Bosons with frustrated hopping on the square-kagome lattice at filling 1

Each site of the infinite square-kagome lattice (a square array of squares of A sites, whose facing sides form triangles with a shared tip B) holds any number of bosons, n = b†b. An A site (2/3 of all) has 2 square bonds and 2 tip bonds, and a B site has 4 tip bonds.
H = Σ_square K_ij + Σ_tip K_ij + Σ u_i, with K_ij = b_i†b_j + h.c. and u = 6n(n − 1).
Bound e, the lowest energy per site at mean density ⟨n⟩ = 1.

Bounds and percentage ranges are rounded outwards (lower ends down, upper ends up). Gaps and other percentages come from the printed numbers.

Anderson's bound writes H as a sum of overlapping cluster Hamiltonians h, each at least its lowest level. Single bonds need no chemical potential here. Each h conserves N = Σ n, so small N can be diagonalized (levels at or near the minimum are rounded down, to certified floors). For the tail of large N, h is bounded by a sum of one-site floors, since ±K_ij ≤ n_i + n_j.
A square bond has h = K₁₂ + ¼(u₁ + u₂). On |0, 2⟩, |1, 1⟩, |2, 0⟩ it is [3, √2, 0; √2, 0, √2; 0, √2, 3]. For N = 0…2 the lowest levels are 0, −1.0001, −1.0001. For whole n the floor is 1.5n² − 2.5n ≥ 2n − 3 on each end, so h ≥ 2N − 6, which is at least 0 from N = 3 on.
A tip bond, from A to B, has h = K₁₂ + ¼u₁ + ¼u₂. On |0, 2⟩, |1, 1⟩, |2, 0⟩ it is [3, √2, 0; √2, 0, √2; 0, √2, 3]. For N = 0…2 the lowest levels are 0, −1.0001, −1.0001. For whole n the floor is 1.5n² − 2.5n ≥ 2n − 3 on A and 1.5n² − 2.5n ≥ 2n − 3 on B, so h ≥ 2N − 6, which is at least 0 from N = 3 on.
So e ≥ 2/3 × (−1.0001) + 4/3 × (−1.0001) ≥ −2.001.

For the star of bonds around an A site, let h be 0.64u − 2.48n at the centre, plus the mean of 0.18u − 0.24n + K over its 2 square neighbours, plus the mean of 0.185u − 0.24n + K over its 2 tip neighbours. For N = 0…9 the lowest levels are 0, −2.847, −3.497, −3.935, −4.182, −4.2099, −3.889, −3.297, −2.466, −1.386. For whole n the floor is 3.84n² − 8.32n ≥ 1.5n − 5.98 on the centre, 0.54n² − 1.16n ≥ 1.5n − 3.16 on each of 2 tips and 0.555n² − 1.175n ≥ 1.5n − 3.13 on each of 2 tips, so h ≥ 1.5N − 18.56, which is at least −3.56 from N = 10 on.
For the star of bonds around a B site, let h be 0.63u − 2.48n at the centre, plus the mean of 0.36u − 0.48n + 2K over its 4 tip neighbours. For N = 0…9 the lowest levels are 0, −2.847, −3.503, −3.945, −4.197, −4.2315, −3.926, −3.353, −2.542, −1.485. For whole n the floor is 3.78n² − 8.26n ≥ 0.9n − 5.38 on the centre and 0.54n² − 1.16n ≥ 0.9n − 1.96 on each of 4 tips, so h ≥ 0.9N − 13.22, which is at least −4.22 from N = 10 on.
The stars add up to H with u replaced by u − 2.96n, so e ≥ 2.96 + 2/3 × (−4.2099) + 1/3 × (−4.2315) ≥ −1.258.

Trial states bound e from above. The best Gutzwiller product of one-site states that was found has n = 1. On-site energy 0 and hopping 0 give e ≤ 0.000. Products of clusters of 2 sites, holding 1/4 of the square bonds and 1/4 of the tip bonds, give −0.162. Those of 3 sites, holding 1/2 of the square bonds and 1/2 of the tip bonds, give −0.256.

In the table, a cluster's bonds first have equal weights within a class, each with its share of its ends. Then each u, n and bond gets its own weight. The chemical potential is optimized for every entry. Sectors up to the listed N (lower for a row's smaller clusters) are certified one by one. A star's rim is the bonds among its tips. Gaps from the reweighted bounds to −0.256 are relative to T = 0.447, the size of the hopping energy in the cluster product.
clusters | sites | N ≤ | states in the largest sector | e ≥ (equal) | e ≥ (reweighted) | gap | seconds
bonds | 2, 2 | 24 | 25 | −2.001 | −2.001 | 390% | 0.4
pairs of adjacent bonds of one class | 3, 3, 3 | 6 | 28 | −1.625 | −1.578 | 296% | 0.3
triangles | 3 | 6 | 28 | −0.809 | −0.809 | 124% | 0.06
4-rings + tip bonds | 4, 2 | 8 | 165 | −1.812 | −1.811 | 348% | 0.2
stars | 5, 5 | 9 | 715 | −1.294 | −1.257 | 224% | 2
stars with their rims | 5, 5 | 14 | 3060 | −0.704 | −0.619 | 81% | 44

Once averaged over the lattice's symmetries, a state has the same ⟨n⟩, ⟨u⟩ and ⟨K⟩ throughout each class, and reweighting exploits that. The optimum of the equally weighted stars with their rims has these uncertified averages:
part | averages | its best share of the class's u or K
α: 1 A site of degree 4 | ⟨n⟩ = 1.00, ⟨u⟩ = 0.497 | 0.78
β: 2 A sites of degree 2 | ⟨n⟩ = 1.00, ⟨u⟩ = 0.424 | 0.11
γ: 2 B sites of degree 2 | ⟨n⟩ = 1.00, ⟨u⟩ = 0.424 | 0.22
2 square bonds α–β | ⟨K⟩ = −0.48 | 0.82
2 tip bonds α–γ | ⟨K⟩ = −0.48 | 0.41
2 tip bonds β–γ | ⟨K⟩ = −0.77 | 0.18
δ: 1 B site of degree 4 | ⟨n⟩ = 1.00, ⟨u⟩ = 0.497 | 0.78
ε: 4 A sites of degree 2 | ⟨n⟩ = 1.00, ⟨u⟩ = 0.424 | 0.11
4 tip bonds δ–ε | ⟨K⟩ = −0.48 | 0.41
2 square bonds ε–ε | ⟨K⟩ = −0.77 | 0.18
After reweighting, ⟨u⟩ = 0.466 on A sites, ⟨u⟩ = 0.466 on B sites, ⟨K⟩ = −0.54 on square bonds and ⟨K⟩ = −0.54 on tip bonds. Leaving the weights of n, of u or of the bonds unoptimized gives −0.670, −0.692 or −0.703. With all weights free, also making equivalent sites agree on every P(n) up to n = 4 adds nothing visible. Thus −0.619 ≤ e ≤ −0.256, and the Gutzwiller bound is too high by 57% to 139% of T.

With the hopping scaled by s, using reweighted triangles:
s | e ≥ | Gutzwiller e ≤ | its largest |⟨b⟩|
1/4 | −0.074 | 0.000 | 0
1/2 | −0.257 | 0.000 | 0
3/4 | −0.510 | 0.000 | 0
5/4 | −1.139 | −0.064 | 0.52
3/2 | −1.492 | −0.248 | 0.67
2 | −2.247 | −0.805 | 0.80
As e is concave in s, the true hopping energy at s = 1 is at least (−2.247 + 0.256)/1 = −1.991 and at most (−0.256 + 0.074)/0.75 < −0.242.